Bosons with three-body repulsion on the triangular lattice at filling 1/2

Each site of the infinite triangular lattice holds any number of bosons, n = b†b. A site has 6 neighbours.
H = −Σ_⟨ij⟩ K_ij + Σ u_i, with K_ij = b_i†b_j + h.c. and u = −n(n − 1) + (5/3)n(n − 1)(n − 2).
Bound e, the lowest energy per site at mean density ⟨n⟩ = 1/2.

Bounds are rounded outwards (lower ones down, upper ones up). Gaps come from the printed numbers.

Anderson's bound writes H as a sum of overlapping cluster Hamiltonians h, each at least its lowest level. A chemical potential handles the density: replacing u by v = u + 6.52n shifts e by 3.26. Each h conserves N = Σ n, so small N can be diagonalized (levels at or near the minimum are rounded down, to certified floors). For the tail of large N, h is bounded by a sum of one-site floors, since ±K_ij ≤ n_i + n_j.
A bond has h = −K₁₂ + (1/6)(v₁ + v₂). On |1, 1⟩, |2, 0⟩ (symmetrized) it is [163/75, −2; −2, 1.84]. For N = 0…4 the lowest levels are 0, 0.087, −0.0003, 0.135, 0.618. For whole n the floor is (5/18)n³ − n² + (182/225)n ≥ n − 2.16 on each end, so h ≥ N − 4.32, which is at least 0.68 from N = 5 on. So e ≥ −3.26 + 3 × (−0.0003) ≥ −3.261.

For the star of bonds around a site, let h be 0.52u + 3.17n at the centre, plus the mean of 0.48u + 3.1n − 3K over its 6 neighbours. For N = 0…7 the lowest levels are 0, 0.038, 0.031, 0.012, −0.001, 0.003, 0.033, 0.094, and none is below 0.193 from there to N = 16. For whole n the floor is (13/15)n³ − 3.12n² + (727/300)n ≥ 0.49n − 1.68 on the centre and (2/15)n³ − 0.48n² + (109/300)n ≥ 0.49n − 83/75 on each of 6 tips, so h ≥ 0.49N − 8.32, which is at least 0.01 from N = 17 on. The stars add up to H with u replaced by u + 6.27n, so e ≥ −3.135 − 0.001 ≥ −3.136.

Trial states bound e from above. The best Gutzwiller product of one-site states that was found has probabilities P(0), P(1), … ≈ 0.603, 0.302, 0.087, 0.008, <0.001, … with |⟨b⟩| = 0.70. From its unrounded amplitudes, on-site energy −0.1366 and hopping −2.9698 give e ≤ −3.106. Products of clusters of 2 sites, holding 1/6 of the bonds, give −3.106. Those of 3 sites, holding 1/3 of the bonds, give −3.107. Those of 4 sites, holding 5/12 of the bonds, give −3.107.

In the table, a cluster's bonds first have equal weights within a class, each with its share of its ends. Then each u, n and bond gets its own weight. The chemical potential is optimized for every entry. Sectors up to the listed N are certified one by one, on symmetric states, which hold the lowest level by Perron–Frobenius. A star's rim is the bonds among its tips. Gaps from the reweighted bounds to −3.107 are relative to T = 2.97, the size of the hopping energy in the cluster product.
clusters | sites | N ≤ | states in the largest sector | e ≥ (equal) | e ≥ (reweighted) | gap | seconds
bonds | 2 | 24 | 13 | −3.261 | −3.261 | 5.2% | 0.06
triangles | 3 | 8 | 10 | −3.180 | −3.180 | 2.5% | 0.03
two triangles on one bond | 4 | 10 | 91 | −3.162 | −3.162 | 1.9% | 0.1
stars | 7 | 17 | 797 | −3.136 | −3.136 | 0.98% | 0.5
stars with their rims | 7 | 17 | 8925 | −3.136 | −3.136 | 0.98% | 2

For the stars with their rims, leaving the weights of n, of u or of the bonds unoptimized gives −3.136, −3.136 or −3.136. With all weights free, also making equivalent sites agree on every P(n) up to n = 4 adds nothing visible. At the reweighted optimum (−3.136) the 7-site cluster has N = 0 and 4 with weights 0.13 and 0.87, and P(n) ≈ 0.600, 0.306, 0.088, 0.006, <0.001, … on a site of degree 6, against 0.603, 0.302, 0.087, 0.008, <0.001, … in the cluster product. Thus −3.136 ≤ e ≤ −3.107.

With the hopping scaled by s, using reweighted stars:
s | e ≥ | Gutzwiller e ≤ | its largest |⟨b⟩|
1/4 | −0.940 | −0.911 | 0.68
1/2 | −1.656 | −1.629 | 0.70
3/4 | −2.392 | −2.365 | 0.70
5/4 | −3.883 | −3.849 | 0.70
3/2 | −4.630 | −4.594 | 0.70
2 | −6.127 | −6.087 | 0.71
As e is concave in s, the true hopping energy at s = 1 is at least (−6.127 + 3.107)/1 = −3.02 and at most (−3.107 + 1.656)/0.5 = −2.902.